Coupled CH₃ and CD₃ tops in ethyl methyl sulfide

In ethyl methyl sulfide (SMILES CCSC), with the dihedral C–C–S–C near 75°, top 1 is a CH₃ on S and top 2 a CD₃ on C. Let φᵢ be top i's angle from the potential's minimum, right-handed about the bond that points out to it. With pᵢ = −i∂/∂φᵢ, yᵢ = 1 − cos 3φᵢ and sᵢ = sin 3φᵢ, the model on the torus is, in cm⁻¹,

H = 5.37p₁² + 2.84p₂² − 0.05p₁p₂ + 286y₁ + 539y₂ + 36y₁y₂ − 11s₁s₂.

The potential was fitted to MP2/def2-TZVP energies of relaxed structures (rms error 40 cm⁻¹), and the kinetic terms come from the moments of inertia; the rounded numbers define H. Each pᵢ is conserved modulo 3. Let E(σ₁,σ₂) be the lowest level with pᵢ ≡ σᵢ, and bound E(0,0), E(1,0), E(0,1), E(1,1) and E(1,−1) well enough to order them. All claims are about this model, not about experiment.

Bounds, including derived ones and the separated tops' levels, are rounded outwards (lower ones down, upper ones up), unless marked ≈. The percentage comes from the printed numbers.

First separate the tops, using −0.05p₁p₂ ≥ −0.025(p₁² + p₂²), 36y₁y₂ ≥ 0 and −11s₁s₂ ≥ −5.5(s₁² + s₂²). Then H ≥ h₁ + h₂, with h₁ = 5.345p₁² + 286y₁ − 5.5s₁² and h₂ = 2.815p₂² + 539y₂ − 5.5s₂². Plane waves with a bounded tail give their two lowest levels from below: h₁ has 78.527 and 229.399 for σ = 0, and 78.529 and 229.336 for σ = ±1; h₂ has 80.261 and 237.598 for σ = 0, and 80.261 and 237.598 for σ = ±1. The sum of the two tops' lowest levels bounds a sector's lowest level. The smaller sum with one top excited, β, bounds its next level.

sector | separable bound | β
(0,0) | 158.788 | 309.66
(1,0) | 158.79 | 309.597
(0,1) | 158.788 | 309.66
(1,1) | 158.79 | 309.597
(1,−1) | 158.79 | 309.597

Against the upper bound E(0,0) ≤ 161.748486 found below, this is 2.96 too low (1.8% of E(0,0), in 400 ms), whereas the product state closest to the last Ritz vector below gives E(0,0) ≤ 161.7560, 0.0075 higher. Switching on one coupling at a time (uncertified), −0.05p₁p₂ moves the level by −0.00080 and leaves a slack of 0.53; 36y₁y₂ moves the level by 0.40 and leaves a slack of 0.40; −11s₁s₂ moves the level by −0.012 and leaves a slack of 2.0.

In waves with pᵢ = σᵢ + 3kᵢ, the diagonal is the kinetic energy plus 861, and the elements for a step in (p₁, p₂) are −161 for ±(3, 0), −287.5 for ±(0, 3), 11.75 for ±(3, 3) and 6.25 for ±(3, −3). Keep |kᵢ| ≤ M. The Ritz vector's mean and variance, evaluated exactly, go into Temple's inequality with β. In the table it first beats the separable bound at M = 4, where it is 162.018 − 256.43/(309.66 − 162.018) ≈ 160.28 for E(0,0). Differences between sectors are taken before the levels' bounds are rounded.

M | E(0,0) | E(1,0) − E(0,0) | E(0,1) − E(0,0) | E(1,1) − E(1,−1) | time
1 | [−1284, 281] | [−1779, 1568] | [−1708, 1567] | [−1971, 1976] | 9 ms
2 | [99, 183] | [−86, 84] | [−85, 85] | [−90, 90] | 20 ms
3 | [150, 165] | [−15, 15] | [−16, 15] | [−16, 16] | 40 ms
4 | [160.2, 162.1] | [−1.8, 1.8] | [−2.2, 1.9] | [−2.3, 2.3] | 50 ms
5 | [161.63, 161.77] | [−0.13, 0.13] | [−0.18, 0.14] | [−0.19, 0.19] | 80 ms
6 | [161.7435, 161.7490] | [−0.005, 0.007] | [−0.009, 0.006] | [−0.010, 0.010] | 100 ms
7 | [161.74834, 161.74850] | [0.00122, 0.00153] | [−0.00027, 0.00016] | [−0.00028, 0.00028] | 200 ms
8 | [161.748483, 161.748486] | [0.0013723, 0.0013775] | [−5.4×10⁻⁶, 2.8×10⁻⁶] | [−6×10⁻⁶, 6×10⁻⁶] | 200 ms
9 | [161.748485, 161.748486] | [0.0013748, 0.0013750] | [−7×10⁻⁸, 5×10⁻⁸] | [−8×10⁻⁸, 8×10⁻⁸] | 300 ms
10 | [161.748485, 161.748486] | [0.0013748, 0.0013749] | [8.47×10⁻⁹, 9.41×10⁻⁹] | [−7×10⁻¹⁰, 7×10⁻¹⁰] | 500 ms
11 | [161.748485, 161.748486] | [0.0013748, 0.0013749] | [9.1279×10⁻⁹, 9.1340×10⁻⁹] | [−4.6×10⁻¹², 4.5×10⁻¹²] | 500 ms
12 | [161.748485, 161.748486] | [0.0013748, 0.0013749] | [9.1322×10⁻⁹, 9.1324×10⁻⁹] | [−4.9×10⁻¹⁴, −0.5×10⁻¹⁴] | 700 ms
13 | [161.748485, 161.748486] | [0.0013748, 0.0013749] | [9.1323×10⁻⁹, 9.1324×10⁻⁹] | [−2.756×10⁻¹⁴, −2.739×10⁻¹⁴] | 800 ms

The sign of E(1,0) − E(0,0) is fixed at M = 7, the sign of E(0,1) − E(0,0) is fixed at M = 10 and the sign of E(1,1) − E(1,−1) is fixed at M = 12. The last row's bounds also put E(1,0) − E(0,1) in [0.0013748, 0.0013749] and E(1,1) − E(1,0) in [9.1324×10⁻⁹, 9.1325×10⁻⁹], so the order in ethyl methyl sulfide is E(0,0) < E(0,1) < E(1,0) < E(1,1) < E(1,−1). The splitting E(1,0) − E(0,0) is 41.215 to 41.219 MHz. For independent tops the splittings would add; here the mean of E(1,±1) departs from that by an amount in [1.55×10⁻¹³, 1.57×10⁻¹³]. Alone, and uncertified, −0.05p₁p₂ would make E(1,1) − E(1,−1) equal to −3.6×10⁻¹⁴, and −11s₁s₂ to 2.3×10⁻¹⁷.

Gaps and ratios use the printed bounds unless stated. Intermediate decimals and uncertified values are each rounded from full precision. The conclusions use the row M = 13.